Magnetization steps of spins 1 on a ring of 20 with third-neighbour bonds

All 20 sites have spin s = 1. H = Σ J Sᵢ·Sⱼ over 40 bonds:
J = 2 on the path 1–2–…–20, 1–20
J = 1 on 1–4, 1–18, 2–5, 2–19, 3–6, 3–20, 4–7, 5–8, 6–9, 7–10, 8–11, 9–12, 10–13, 11–14, 12–15, 13–16, 14–17, 15–18, 16–19, 17–20
Bound the lowest energy E(S) of each total spin. With M the total Sᶻ, which M are provably the ground state's in H − hM?

Bounds on E(S) are rounded outwards (lower ones down, upper ones up). Gaps, steps and percentages come from the printed numbers.

The polarized state has E(20) = 20×2 + 20×1 = 60. A magnon Σ uᵢS⁻ᵢ lowers this by ε if εuᵢ = Σⱼ J sⱼ(uᵢ − uⱼ). Here Σⱼ J sⱼ is 6 on every site, which leads to ε(ε − 6)²(ε − 12)(ε² − 9ε + 19)²(ε² − 15ε + 55)²(ε⁴ − 24ε³ + 191ε² − 564ε + 401)² = 0. The largest ε is 12. With each spin split into 2s spins 1/2, magnons are bosons whose hard cores and SᶻSᶻ repulsion (J > 0) only raise the energy, so E(20 − k) ≥ 60 − 12k, and ε is the saturation field. A mode with this ε has u = 1 on {1,3,5,7,9,11,13,15,17,19} and −1 on {2,4,6,8,10,12,14,16,18,20}.

For S = 3, split H − 2M into solvable pieces and their symmetry images, whose minima add up to a lower bound. S(A) sums the spins on the sites A, and a ⊗ b → c gives the sizes of two spins and of their sum. M′ is a piece's own M:
  0.25 S₁·S(2,4,18,20) is least at 1 ⊗ 4 → 3: 0.25×(−5) = −1.25 [20 images]
  0.5 S(1,3)·S(2,4) − 0.5M′ is least at 2 ⊗ 2 → 0: 0.5×(−6) − 0.5×0 = −3 [20 images]
Bonds in several pieces get their full J: 3×0.5 + 2×0.25 = 2 on 1–2; 0.5 + 2×0.25 = 1 on 1–4 (and bonds equivalent by symmetry). The pieces' fields total 4×0.5 = 2 on every site. The sum is −20×1.25 − 20×3 = −85, so at M = S, E(S) ≥ −85 + 2S.

A moment bound minimizes ⟨H⟩ requiring only ⟨O†O⟩ ≥ 0 for spin polynomials O of a given degree, and that S² acts as S(S+1) in the moments used. From degree 2 it also uses two facts about a sector's lowest state: ⟨[H, Sᵢ·Sⱼ×Sₖ]⟩ = 0, and ⟨[O, [H, O]]⟩ ≥ 0 for O = Σ c Sᵢ·Sⱼ. At S = 3 the sizes are 10 (<0.1 s) and 540 (2 s) moments. Certified bounds on E(S), with the pieces retuned for each S:
S | multiplets | magnons ≥ | pieces ≥ | degree 1 ≥ | degree 2 ≥ | trial ≤
19 | 19 | 48.00 | 48.00 | −6.01 | 47.51 | 48.00
18 | 190 | 36.00 | 36.00 | −17.41 | 35.62 | 36.38
17 | 1310 | 24.00 | 24.00 | −28.21 | 24.33 | 25.27
16 | 6935 | 12.00 | 12.00 | −38.41 | 13.64 | 14.71
15 | 29,849 | 0.00 | 0.00 | −48.01 | 3.54 | 4.71
14 | 108,186 | −12.00 | −9.00 | −57.01 | −5.96 | −4.72
13 | 338,010 | −24.00 | −18.00 | −65.41 | −14.85 | −13.57
12 | 925,395 | −36.00 | −27.00 | −73.21 | −23.14 | −21.83
11 | 2,246,465 | −48.00 | −36.00 | −80.41 | −30.81 | −29.51
10 | 4,877,300 | −60.00 | −45.00 | −87.01 | −37.87 | −36.60
9 | 9,528,500 | −72.00 | −51.00 | −93.01 | −44.32 | −43.08
8 | 1.7×10⁷ | −84.00 | −57.00 | −98.41 | −50.14 | −48.96
7 | 2.7×10⁷ | −96.00 | −63.00 | −103.21 | −55.34 | −54.23
6 | 3.9×10⁷ | −108.00 | −69.00 | −107.41 | −59.91 | −58.88
5 | 5.1×10⁷ | −120.00 | −75.00 | −111.01 | −63.84 | −62.92
4 | 5.9×10⁷ | −132.00 | −77.00 | −114.01 | −67.13 | −66.32
3 | 6.1×10⁷ | −144.00 | −79.00 | −116.41 | −69.76 | −69.07
2 | 5.4×10⁷ | −156.00 | −80.00 | −118.21 | −71.74 | −71.17
1 | 3.7×10⁷ | −168.00 | −80.00 | −119.41 | −73.06 | −72.58
0 | 1.3×10⁷ | −180.00 | −80.00 | −120.01 | −73.71 | −73.30

Relative to the spectrum's width, about 60 + 73.3 = 133.3, the worst gaps to the trial energies are 80% for magnons (at S = 0), 9.1% for pieces (at S = 5), 41% for degree 1 (at S = 19) and 0.98% for degree 2 (at S = 12).

M = S is lowest wherever its trial energy − hS is below the lower bound − hS′ of every other spin S′. That proves these steps below saturation:
  M = 0 between h = 0 and −73.06 + 73.3 = 0.24
This, at M = 0, spans 2.0% of the saturation field. The table leaves M = 1, 2, 3, 4, 5, 6, 7, 8, 9, 10, 11, 12, 13, 14, 15, 16, 17, 18 and 19 undecided. The graph is bipartite, so Lieb–Mattis gives S = 0 at h = 0 without any numerics.